A ladder of bounds on the lowest ¹A₁, ³A₁ and ³B₂ levels of two electrons on charges 3/2, 3/2, 1/2 and 3/2 (60° rhombus, R = 1.5 bohr)

Two electrons move in the continuum around fixed point charges: X(1), X(2), X(3) and X(4) go round a rhombus of side R, whose angle at X(1) is 60°, where R = 1.5. In atomic units Ĥ = h₁ + h₂ + 1/r₁₂, with h = −∇²/2 − (3/2)/r_X(1) − (3/2)/r_X(2) − (1/2)/r_X(3) − (3/2)/r_X(4). Energies omit the Coulomb energy among the centres, 2·(3/4)/1.5 + 3·(9/4)/1.5 + (3/4)/2.598 ≈ 5.789. The point group is C2v, with X(1) at (0, 0, 1.04), X(2) at (0, 0.75, −0.26), X(3) at (0, 0, −1.56) and X(4) at (0, −0.75, −0.26). In each of the sectors ¹A₁ (totally symmetric), ³A₁ and ³B₂ (transforming like y), the levels are E₀ ≤ E₁ ≤ …, with each multiplet counted once. Enclose E₀.

Bounds are rounded outwards (lower ones and ρ down, upper ones up). Percentage gaps come from the printed numbers.

The simplest bound unites the centres. With the hydrogen-like g_A = −∇²/2 − 5/r_A, h = (3/10)g_X(1) + (3/10)g_X(2) + (1/10)g_X(3) + (3/10)g_X(4), so dropping the repulsion and filling each g's shells gives at least −25 for singlets (1s²) and −15.625 for triplets (1s 2s). The states of h below −0.61 are counted by the eigenvalues above 1 of its Birman–Schwinger kernel. Expanding that in 1540 Sturmians, with a bound on the rest, shows that eigenvalue number 30 is at most 0.959, so there are only 29: 12×a₁ + 7×b₂ + 7×b₁ + 3×a₂. Gaussian orbitals |i⟩ approximate those, and 4×a₁ + 2×b₂ + b₁ + a₂ more allow for correlation. Bounds on their residuals prove h ≥ Σ eᵢ|i⟩⟨i| − 0.61(1 − P), where P projects on all 37. These are the main ones used below, with their radius about the centre of charge, their mean inverse distance from each kind of centre (which shows where they sit) and their e:

orbital | √⟨r²⟩ | ⟨1/r_X(1)⟩ | ⟨1/r_X(2)⟩ | ⟨1/r_X(3)⟩ | e
1a₁ | 1.04 | 1.01 | 1.13 | 0.62 | −3.890
2a₁ | 1.41 | 1.36 | 0.79 | 0.62 | −2.757
1b₂ | 1.32 | 0.64 | 1.20 | 0.59 | −2.754
3a₁ | 2.2 | 0.53 | 0.61 | 0.82 | −1.723
4a₁ | 2.3 | 0.58 | 0.56 | 0.53 | −1.538
2b₂ | 2.3 | 0.59 | 0.55 | 0.43 | −1.422
5a₁ | 2.5 | 0.46 | 0.49 | 0.41 | −1.261
3b₂ | 3.0 | 0.36 | 0.49 | 0.40 | −1.234

¹A₁ has 16·17/2 (a₁⊗a₁) + 9·10/2 (b₂⊗b₂) + 8·9/2 (b₁⊗b₁) + 4·5/2 (a₂⊗a₂) = 227 configurations. ³A₁ has 16·15/2 (a₁⊗a₁) + 9·8/2 (b₂⊗b₂) + 8·7/2 (b₁⊗b₁) + 4·3/2 (a₂⊗a₂) = 190 configurations. ³B₂ has 16·9 (a₁⊗b₂) + 8·4 (b₁⊗a₂) = 176 configurations. Without repulsion a configuration has its bare energy, the sum of its e. A state with an electron outside P is only known to lie above −3.890 − 0.61 = −4.500, a ceiling on every bound from these orbitals. Bazley's projection restores part of the repulsion: by Cauchy–Schwarz, 1/r₁₂ is at least the operator that is (Q r₁₂ Q)⁻¹ on a set Q of configurations and 0 elsewhere, so that replacement lowers every level.

Alone in Q, a configuration is lifted by 1/⟨r₁₂⟩, which is less than its true ⟨1/r₁₂⟩, while the others stay at their bare energies. The lowest few are:

sector | configuration | bare | ⟨r₁₂⟩ | bare + 1/⟨r₁₂⟩ | ⟨1/r₁₂⟩
¹A₁ | (1a₁)² | −3.890 − 3.890 = −7.780 | 1.346 | −7.04 | 0.959
¹A₁ | 1a₁ 2a₁ | −3.890 − 2.757 = −6.647 | 1.353 | −5.91 | 0.980
¹A₁ | 1a₁ 3a₁ | −3.890 − 1.723 = −5.613 | 2.242 | −5.17 | 0.615
¹A₁ | (2a₁)² | −2.757 − 2.757 = −5.514 | 1.726 | −4.93 | 0.829
³A₁ | 1a₁ 2a₁ | −3.890 − 2.757 = −6.647 | 1.857 | −6.11 | 0.613
³A₁ | 1a₁ 3a₁ | −3.890 − 1.723 = −5.613 | 2.307 | −5.18 | 0.504
³A₁ | 1a₁ 4a₁ | −3.890 − 1.538 = −5.428 | 2.366 | −5.01 | 0.497
³A₁ | 1a₁ 5a₁ | −3.890 − 1.261 = −5.151 | 2.530 | −4.76 | 0.463
³B₂ | 1a₁ 1b₂ | −3.890 − 2.754 = −6.644 | 1.817 | −6.09 | 0.626
³B₂ | 2a₁ 1b₂ | −2.757 − 2.754 = −5.511 | 1.890 | −4.98 | 0.603
³B₂ | 1a₁ 2b₂ | −3.890 − 1.422 = −5.312 | 2.337 | −4.88 | 0.504
³B₂ | 1a₁ 3b₂ | −3.890 − 1.234 = −5.124 | 3.034 | −4.79 | 0.392

With Q made of all configurations of the lowest orbitals (32 s in all), each sector's first two levels are bounded as follows:

orbitals | size of Q in ¹A₁ | E₀ ≥ | E₁ ≥ | size of Q in ³A₁ | E₀ ≥ | E₁ ≥ | size of Q in ³B₂ | E₀ ≥ | E₁ ≥
1 | 1 | −7.038 | −6.647 | 0 | −6.647 | −5.613 | 0 | −6.644 | −5.511
2 | 3 | −7.023 | −5.905 | 1 | −6.109 | −5.613 | 0 | −6.644 | −5.511
3 | 4 | −7.005 | −5.902 | 1 | −6.109 | −5.613 | 2 | −6.094 | −5.312
4 | 5 | −7.001 | −5.902 | 1 | −6.109 | −5.613 | 2 | −6.094 | −5.312
6 | 12 | −6.981 | −5.891 | 6 | −6.094 | −5.180 | 4 | −6.082 | −5.312
9 | 21 | −6.980 | −5.883 | 12 | −6.091 | −5.180 | 10 | −6.078 | −5.124
13 | 34 | −6.974 | −5.868 | 21 | −6.085 | −5.173 | 21 | −6.072 | −4.964
29 | 140 | −6.967 | −5.858 | 111 | −6.080 | −5.163 | 105 | −6.066 | −4.959
33 | 183 | −6.948 | −5.844 | 150 | −6.072 | −5.153 | 136 | −6.057 | −4.951
37 | 227 | −6.938 | −5.822 | 190 | −6.062 | −5.149 | 176 | −6.047 | −4.938

For a normalized ψ of K symmetrized correlated Gaussians, λ = ⟨Ĥ⟩ is an upper bound and r = (Ĥ − λ)ψ is the residual. If λ < ρ ≤ E₁, then (Ĥ − E₀)(Ĥ − ρ) ≥ 0, which gives Temple's E₀ ≥ λ − ‖r‖²/(ρ − λ). Even with half its kinetic energy, h is certified to stay above −5. So with T the electrons' kinetic energy and any s > 0, Ĥ + c ≥ (T + s)/2 for c = 10 + s/2. Dividing the product by Ĥ + c discounts the residual's short wavelengths, and gives the weighted bound E₀ ≥ λ − μ(ρ + c)/(ρ − λ) for a certified μ ≥ 2⟨r|(T + s)⁻¹|r⟩. Both norms are rounded up far enough to cover the rounding of λ.

¹A₁ has ρ = −5.822, s = 2 and c = 11:

K | λ | ‖r‖² | μ | Temple's bound | weighted bound | seconds
4 | −6.845 | 3.06 | 0.114 | −9.84 | −7.423 | 0.3
8 | −6.878 | 2.10 | 0.0438 | −8.87 | −7.093 | 0.6
16 | −6.8944 | 1.09 | 0.0109 | −7.92 | −6.9471 | 1.5
32 | −6.8985 | 0.599 | 0.00234 | −7.455 | −6.9098 | 3.1
64 | −6.89931 | 0.257 | 0.000328 | −7.138 | −6.90089 | 8.8
128 | −6.899426 | 0.113 | 3.76×10⁻⁵ | −7.005 | −6.899607 | 28
256 | −6.8994382 | 0.0401 | 5.64×10⁻⁶ | −6.9367 | −6.8994654 | 100

In the last row ρ − λ = 1.0774382, so the weighted bound subtracts 5.64×10⁻⁶·5.178/1.0774382 ≤ 0.0000272.

³A₁ has ρ = −5.149, s = 2 and c = 11:

K | λ | ‖r‖² | μ | Temple's bound | weighted bound | seconds
4 | −5.982 | 3.35 | 0.130 | −10.01 | −6.896 | 0.3
8 | −6.024 | 2.24 | 0.0489 | −8.59 | −6.351 | 0.6
16 | −6.0431 | 1.42 | 0.0139 | −7.64 | −6.1341 | 1.6
32 | −6.0482 | 0.677 | 0.00278 | −6.802 | −6.0663 | 3.2
64 | −6.04927 | 0.312 | 0.000410 | −6.396 | −6.05194 | 8.7
128 | −6.049421 | 0.137 | 5.13×10⁻⁵ | −6.202 | −6.049755 | 26
256 | −6.0494386 | 0.0489 | 7.41×10⁻⁶ | −6.1038 | −6.0494868 | 97

In the last row ρ − λ = 0.9004386, so the weighted bound subtracts 7.41×10⁻⁶·5.851/0.9004386 ≤ 0.0000482.

³B₂ has ρ = −4.938, s = 2 and c = 11:

K | λ | ‖r‖² | μ | Temple's bound | weighted bound | seconds
4 | −5.983 | 2.60 | 0.0865 | −8.48 | −6.485 | 0.3
8 | −6.014 | 2.16 | 0.0402 | −8.03 | −6.241 | 0.7
16 | −6.0296 | 1.18 | 0.00855 | −7.12 | −6.0771 | 1.4
32 | −6.03275 | 0.582 | 0.00162 | −6.565 | −6.04173 | 3.6
64 | −6.03334 | 0.253 | 0.000261 | −6.265 | −6.03479 | 9.2
128 | −6.033430 | 0.134 | 3.60×10⁻⁵ | −6.156 | −6.033630 | 29
256 | −6.0334421 | 0.0481 | 5.53×10⁻⁶ | −6.0774 | −6.0334728 | 110

In the last row ρ − λ = 1.0954421, so the weighted bound subtracts 5.53×10⁻⁶·6.062/1.0954421 ≤ 0.0000307.

Here are the lower bounds together. In brackets is each one's gap to the best upper bound, relative to the ionization energy (the ion's ground energy, from a separate trial function, less this level's upper bound: −3.888 + 6.899 = 3.011 for ¹A₁, −3.888 + 6.049 = 2.161 for ³A₁, −3.888 + 6.033 = 2.145 for ³B₂).

method | ¹A₁ | ³A₁ | ³B₂
united centres | −25 (601%) | −15.625 (443%) | −15.625 (447%)
bare | −7.780 (29%) | −6.647 (28%) | −6.644 (28%)
Bazley, one configuration | −7.038 (4.6%) | −6.109 (2.8%) | −6.094 (2.8%)
Bazley, 37 orbitals | −6.938 (1.3%) | −6.062 (0.58%) | −6.047 (0.63%)
Temple | −6.9367 (1.2%) | −6.1038 (2.5%) | −6.0774 (2.0%)
weighted | −6.8994654 (0.00090%) | −6.0494868 (0.0022%) | −6.0334728 (0.0014%)
E₀ ∈ | [−6.8994654, −6.8994382] | [−6.0494868, −6.0494386] | [−6.0334728, −6.0334421]

³A₁ − ¹A₁ is in [0.8499514, 0.8500268], and the first row whose bound on ³A₁ proves that order is "bare". ³B₂ − ¹A₁ is in [0.8659654, 0.8660233], and the first row whose bound on ³B₂ proves that order is "bare". Adding at least 5.788 for the centres puts ¹A₁ above −1.112, at least 1.138 above separated centres with one 1s electron on a charge 3/2 and one 1s electron on another charge 3/2 (−9/8 − 9/8 = −2.25). Adding at least 5.788 for the centres puts ³A₁ above −0.262, at least 1.988 above separated centres with one 1s electron on a charge 3/2 and one 1s electron on another charge 3/2. The lowest triplet is ³A₁, as the same methods give ³B₂ ≥ −6.0334728, ³B₁ ≥ −5.364 and ³A₂ ≥ −4.735. The last trial functions have these means, which are not bounds (Σ runs over the electrons, and equivalent centres are averaged):

state | kinetic energy | r₁₂ | 1/r₁₂ | Σ1/r_X(1) | Σ1/r_X(2) | Σ1/r_X(3)
¹A₁ | 2.405 | 1.54 | 0.805 | 1.990 | 2.169 | 1.232
³A₁ | 3.026 | 1.97 | 0.574 | 2.300 | 1.858 | 1.250
³B₂ | 3.168 | 1.93 | 0.587 | 1.624 | 2.252 | 1.191